Casimir bounds for a Heisenberg magnet on a graph of seven sites and eleven bonds

Site i has spin sᵢ and spin vector Sᵢ (ħ = 1). Enclose the lowest eigenvalue E₀ of
  (a) H = S₁·S₂ + S₁·S₃ + S₁·S₄ + S₂·S₃ + S₂·S₄ + S₃·S₅ + S₃·S₆ + S₄·S₅ + S₄·S₆ + S₅·S₆ + S₆·S₇, with all spins 3/2
  (b) H = −S₁·S₂ − S₁·S₃ − S₁·S₄ − S₂·S₃ − S₂·S₄ + 3S₃·S₅ − S₃·S₆ + 3S₄·S₅ − S₄·S₆ + 2S₅·S₆ + 2S₆·S₇, with spin 1 on sites 1, 2, 3 and 4; 2 on sites 5 and 6; 3/2 on site 7
  (c) H = 5S₁·S₂ + S₁·S₃ + S₁·S₄ + S₂·S₃ + S₂·S₄ + 4S₃·S₅ + 4S₃·S₆ + 4S₄·S₅ + 4S₄·S₆ + S₅·S₆ + 5S₆·S₇, with all spins 1/2

(a) Giving each term its own lowest eigenvalue, E₀ ≥ −165/4. Larger blocks can do better, and the addition of angular momenta solves some of them.

If the spins of two groups of sites add up to p ≥ q, the scalar product of their spin vectors is at least −q(p + 1). Allowing stars (a site with some of its neighbours), write H as the sum of the left sides in
  (1/2)S₆·S₇ ≥ −(1/2)·(3/2)·(5/2) = −15/8
  (1/2)S₁·(S₂ + S₃ + S₄) ≥ −(1/2)·(3/2)·(11/2) = −33/8
  (1/2)S₂·(S₁ + S₃ + S₄) ≥ −33/8
  (1/2)S₃·(S₁ + S₂ + S₅ + S₆) ≥ −(1/2)·(3/2)·7 = −21/4
  (1/2)S₄·(S₁ + S₂ + S₅ + S₆) ≥ −21/4
  (1/2)S₅·(S₃ + S₄ + S₆) ≥ −33/8
  (1/2)S₆·(S₃ + S₄ + S₅ + S₇) ≥ −21/4
The shared terms add up: 1/2 + 1/2 = 1 for S₆·S₇, S₁·S₂, S₁·S₃, S₁·S₄, S₂·S₃, S₂·S₄, S₃·S₅, S₃·S₆, S₄·S₅, S₄·S₆, S₅·S₆. So E₀ ≥ −30.

Over all pairs of a group with total spin S, Σ Sᵢ·Sⱼ = [S(S+1) − Σ sᵢ(sᵢ+1)]/2. Allowing fully connected groups, write H as the sum of the left sides in
  S₆·S₇ ≥ −(3/2)·(5/2) = −15/4
  S₄·(S₁ + S₂ + S₅ + S₆) ≥ −(3/2)·7 = −21/2
  S₁·S₂ + S₁·S₃ + S₂·S₃ ≥ (3/4 − 3·(15/4))/2 = −21/4
  S₃·S₅ + S₃·S₆ + S₅·S₆ ≥ −21/4
So E₀ ≥ −99/4 = −24.75. Allowing bipartite blocks (two groups with every bond between them) gains nothing.

For an upper bound, take the state with
  S₁ + S₂ + S₅ + S₆ (spin 6) and S₃ + S₄ + S₇ (spin 9/2) coupled to spin 3/2 up, with scalar product −63/2 and ⟨S₁ᶻ⟩ = ⟨S₂ᶻ⟩ = ⟨S₅ᶻ⟩ = ⟨S₆ᶻ⟩ = 21/20, ⟨S₃ᶻ⟩ = ⟨S₄ᶻ⟩ = ⟨S₇ᶻ⟩ = −9/10
In a group of sites at its largest spin p, Sᵢ acts as sᵢ/p times the group's spin, and an inner bond gives sᵢsⱼ. The moments follow from a rule: if spins p and q are coupled to total spin S with Sᶻ = S, the first has the mean z component [S(S+1) + p(p+1) − q(q+1)]/(2S + 2). This gives ⟨H⟩ = 9/4 − 21/8 − 21/8 − 21/8 − 21/8 − 21/8 − 21/8 − 21/8 − 21/8 + 9/4 − 21/8 = −153/8 = −19.125.

Hence −24.75 ≤ E₀ ≤ −19.125, a gap of 29% of the trial energy's depth below the spectrum's mean (at 0). Numerically (uncertified) E₀ ≈ −19.7158, so the lower bound has 89% of the slack.

(b) Term by term, E₀ ≥ −48.

Allowing stars, write H as the sum of the left sides in
  −S₁·S₂ ≥ −1
  −S₁·S₃ ≥ −1
  −S₁·S₄ ≥ −1
  −S₂·S₃ ≥ −1
  −S₂·S₄ ≥ −1
  −S₃·S₆ ≥ −2
  −S₄·S₆ ≥ −2
  2S₆·S₇ ≥ −2·(3/2)·3 = −9
  S₅·(S₃ + S₄) ≥ −2·3 = −6
  2S₅·(S₃ + S₄ + S₆) ≥ −2·2·5 = −20
Here 1 + 2 = 3 for S₃·S₅, S₄·S₅. So E₀ ≥ −44. Allowing fully connected groups gains nothing. Allowing bipartite blocks gains nothing.

For an upper bound, take the state with
  S₅ + S₇ (spin 7/2) and S₁ + S₃ + S₄ + S₆ (spin 5) coupled to spin 3/2 up, with scalar product −21 and ⟨S₁ᶻ⟩ = ⟨S₃ᶻ⟩ = ⟨S₄ᶻ⟩ = 18/25, ⟨S₅ᶻ⟩ = −6/5, ⟨S₆ᶻ⟩ = 36/25, ⟨S₇ᶻ⟩ = −9/10
  S₂ᶻ = 1
A bond between separate factors of the state gives ⟨Sᵢᶻ⟩⟨Sⱼᶻ⟩. This gives ⟨H⟩ = −18/25 − 1 − 1 − 18/25 − 18/25 + 3·(−12/5) − 2 + 3·(−12/5) − 2 + 2·(−24/5) + 2·(−18/5) = −39.36.

Hence −44 ≤ E₀ ≤ −39.36, a gap of 12% of the trial energy's depth below the spectrum's mean (at 0). Numerically E₀ ≈ −41.1099, so the lower bound has 62% of the slack.

(c) Term by term, E₀ ≥ −93/4.

Allowing stars, write H as the sum of the left sides in
  3S₁·S₂ ≥ −3·(1/2)·(3/2) = −9/4
  S₆·S₇ ≥ −(1/2)·(3/2) = −3/4
  S₁·(S₂ + S₃ + S₄) ≥ −(1/2)·(5/2) = −5/4
  S₂·(S₁ + S₃ + S₄) ≥ −5/4
  4S₅·(S₃ + S₄) ≥ −4·(1/2)·2 = −4
  3S₆·(S₃ + S₄ + S₇) ≥ −3·(1/2)·(5/2) = −15/4
  S₆·(S₃ + S₄ + S₅ + S₇) ≥ −(1/2)·3 = −3/2
Here 3 + 1 + 1 = 5 for S₁·S₂; 1 + 3 + 1 = 5 for S₆·S₇; 3 + 1 = 4 for S₃·S₆, S₄·S₆. So E₀ ≥ −59/4 = −14.75.

Allowing fully connected groups, write H as the sum of the left sides in
  3S₁·S₂ ≥ −9/4
  (3/2)S₆·S₇ ≥ −(3/2)·(1/2)·(3/2) = −9/8
  (7/2)S₅·(S₃ + S₄) ≥ −(7/2)·(1/2)·2 = −7/2
  (7/2)S₆·(S₃ + S₄ + S₇) ≥ −(7/2)·(1/2)·(5/2) = −35/8
  S₁·S₂ + S₁·S₃ + S₂·S₃ ≥ (3/4 − 3·(3/4))/2 = −3/4
  S₁·S₂ + S₁·S₄ + S₂·S₄ ≥ −3/4
  (1/2)[S₃·S₅ + S₃·S₆ + S₅·S₆] ≥ (1/2)(3/4 − 3·(3/4))/2 = −3/8
  (1/2)[S₄·S₅ + S₄·S₆ + S₅·S₆] ≥ −3/8
Here 3 + 1 + 1 = 5 for S₁·S₂; 3/2 + 7/2 = 5 for S₆·S₇; 7/2 + 1/2 = 4 for S₃·S₅, S₄·S₅, S₃·S₆, S₄·S₆; 1/2 + 1/2 = 1 for S₅·S₆. So E₀ ≥ −27/2 = −13.5. Allowing bipartite blocks gains nothing.

For an upper bound, take 2a − 2b − c, where a = (1,2)(3,5)(4,6), b = (1,2)(4,5)(6,7), c = (1,2)(3,4)(5,7) are products of singlets (↑↓ − ↓↑)/√2, with the free spin up. Between two of them, Sᵢ·Sⱼ is −3/4 or 3/4 times the overlap if their bonds link i to j in an odd or even number of steps, and otherwise 0. So
  ⟨a|H|a⟩ = (3/4)(−5 − 4 − 4) = −39/4
  ⟨a|b⟩ = −1/4, ⟨a|H|b⟩ = (−3/16)(−5 − 4 − 4 − 4 − 4 + 1 − 5) = 75/16
  ⟨a|c⟩ = 1/4, ⟨a|H|c⟩ = (3/16)(−5 − 4 + 4 + 4 − 4 − 1 + 5) = −3/16
  ⟨b|H|b⟩ = (3/4)(−5 − 4 − 5) = −21/2
  ⟨b|c⟩ = −1/4, ⟨b|H|c⟩ = (−3/16)(−5 + 4 + 4 − 4 − 4 + 1 − 5) = 27/16
  ⟨c|H|c⟩ = (3/4)(−5) = −15/4
and ⟨H⟩ = [4·(−39/4) − 8·(75/16) − 4·(−3/16) + 4·(−21/2) + 4·(27/16) − 15/4]/[4 − 8·(−1/4) − 4·(1/4) + 4 + 4·(−1/4) + 1] = −51/4 = −12.75.

Hence −13.5 ≤ E₀ ≤ −12.75, a gap of 5.9% of the trial energy's depth below the spectrum's mean (at 0). Numerically E₀ ≈ −12.8105, so the lower bound has 92% of the slack.